Quenched free energy of a disordered three-state Potts ladder

Each site of an infinite two-leg ladder has one of three colours. A step adds a rung, with weight u if its colours agree or v if not, times x for each leg along which the colour repeats. Steps are independently of type A with (u, v) = (5, 1) or B with (u, v) = (1, 5), with probabilities 4/5 and 1/5, and x = 4 throughout. Bound γ = lim ⟨ln Z⟩/N = −βf per step.

Bounds are rounded outwards (lower ones down, upper ones up), as are the least and greatest ratios below. Gaps come from the printed numbers.

The state is the last rung, alike or unlike. From the old state (row) to the new (column), the transfer matrices are A = [90 18; 45 27] and B = [18 90; 9 135].

By Jensen, averaging Z itself bounds γ from above: (4/5)A + (1/5)B = [378 162; 189 243]/5 has the characteristic polynomial 25λ² − 3105λ + 61236 and top eigenvalue (621 + 27√193)/10 ≈ 99.6096, so γ ≤ 4.6013. Multiplying each type's matrix by some c > 0 only adds ⟨ln c⟩ to γ, but can improve this annealed bound (Morita). Annealing shifts the types' frequencies to 0.790 and 0.210, and c = (15, 14) counters that. It gives [5652 2340; 2826 3510]/5, with eigenvalue (4581 + 9√95801)/5 ≈ 1473.3313, and subtracting (4/5) ln 15 + (1/5) ln 14 leaves γ ≤ 4.6011. Such weights on runs of 2, 3 and 4 steps give 4.598086, 4.5979907 and 4.5979881. From below, ln Z is convex in the entries' logarithms, so each entry may be replaced by its geometric mean: [65.2302 24.8351; 32.6151 37.2527] has eigenvalue 82.9540, and γ ≥ 4.4182.

End the product of matrices with the column e = (3, 2), which doesn't change γ. A step M after the k steps W multiplies Z by a weighted mean of the ratios of WMe's components to We's, whatever came earlier. So the mean logarithms of the least and greatest ratio bound γ.
k = 0: Ae = (306, 189): 189/2 to 102; Be = (234, 297): 78 to 297/2. So (4/5) ln(189/2) + (1/5) ln 78 ≤ γ ≤ (4/5) ln 102 + (1/5) ln(297/2), or 4.510 ≤ γ ≤ 4.701.
k = 1: AAe = (30942, 18873): 699/7 to 1719/17; ABe = (26406, 18549): 1467/17 to 687/7; BAe = (22518, 28269): 1047/11 to 1251/13; BBe = (30942, 42201): 1719/13 to 1563/11. So (16/25) ln(699/7) + (4/25) ln(1467/17) + (4/25) ln(1047/11) + (1/25) ln(1719/13) ≤ γ ≤ (16/25) ln(1719/17) + (4/25) ln(687/7) + (4/25) ln(1251/13) + (1/25) ln(1563/11), or 4.583 ≤ γ ≤ 4.618.
k = 2: AAAe = (3124494, 1901961): 100.776 to 100.980; AABe = (2710422, 1689093): 87.596 to 89.498; ABAe = (2535462, 1776573): 95.777 to 96.019; ABBe = (3544398, 2531817): 134.226 to 136.494; BAAe = (2255526, 2826333): 99.979 to 100.166; BABe = (2144718, 2741769): 95.244 to 96.989; BBAe = (2949534, 4018977): 95.234 to 95.325; BBBe = (4355046, 5975613): 140.748 to 141.599. The unrounded ratios give 4.5956 ≤ γ ≤ 4.6012.
k = 3: AAAAe = (315439758, 191955177): 100.924 to 100.958; AAABe = (274341654, 167574501): 87.803 to 88.107; AABAe = (260169894, 162063261): 95.946 to 95.989; AABBe = (364568526, 227856969): 134.506 to 134.900; ABAAe = (253871334, 177809661): 100.085 to 100.129; ABABe = (242376462, 170540073): 3537/37 to 95.994; ABBAe = (337799646, 241241409): 95.283 to 95.306; ABBBe = (499515174, 357318621): 140.930 to 141.132; BAAAe = (227417382, 284885181): 100.796 to 100.827; BAABe = (200805966, 252421353): 89.028 to 89.311; BABAe = (205529886, 262656513): 95.798 to 95.831; BABBe = (291662694, 373694877): 135.991 to 136.297; BBAAe = (294969438, 401854689): 99.989 to 100.006; BBABe = (285364134, 389441277): 96.748 to 96.901; BBBAe = (414799542, 569107701): 95.238 to 95.246; BBBBe = (616195998, 845903169): 141.490 to 141.560. The unrounded ratios give 4.59760 ≤ γ ≤ 4.59852.

Gaps are relative to the plain annealed bound's excess over the last row's midpoint, 0.0033.
k | sequences | γ ≥ | γ ≤ | gap | time
3 | 16 | 4.59760 | 4.59852 | 28% | <0.01 s
4 | 32 | 4.59792 | 4.59808 | 4.8% | <0.01 s
5 | 64 | 4.597977 | 4.598003 | 0.79% | <0.01 s
6 | 128 | 4.5979862 | 4.5979904 | 0.13% | <0.01 s
7 | 256 | 4.59798767 | 4.59798838 | 0.022% | <0.01 s

The periodic chain AABAA grows at 4.5748 per step, below γ. Long pure stretches, with eigenvalues (117 + 9√89)/2 and (153 + 9√209)/2, give 4.6823, above γ.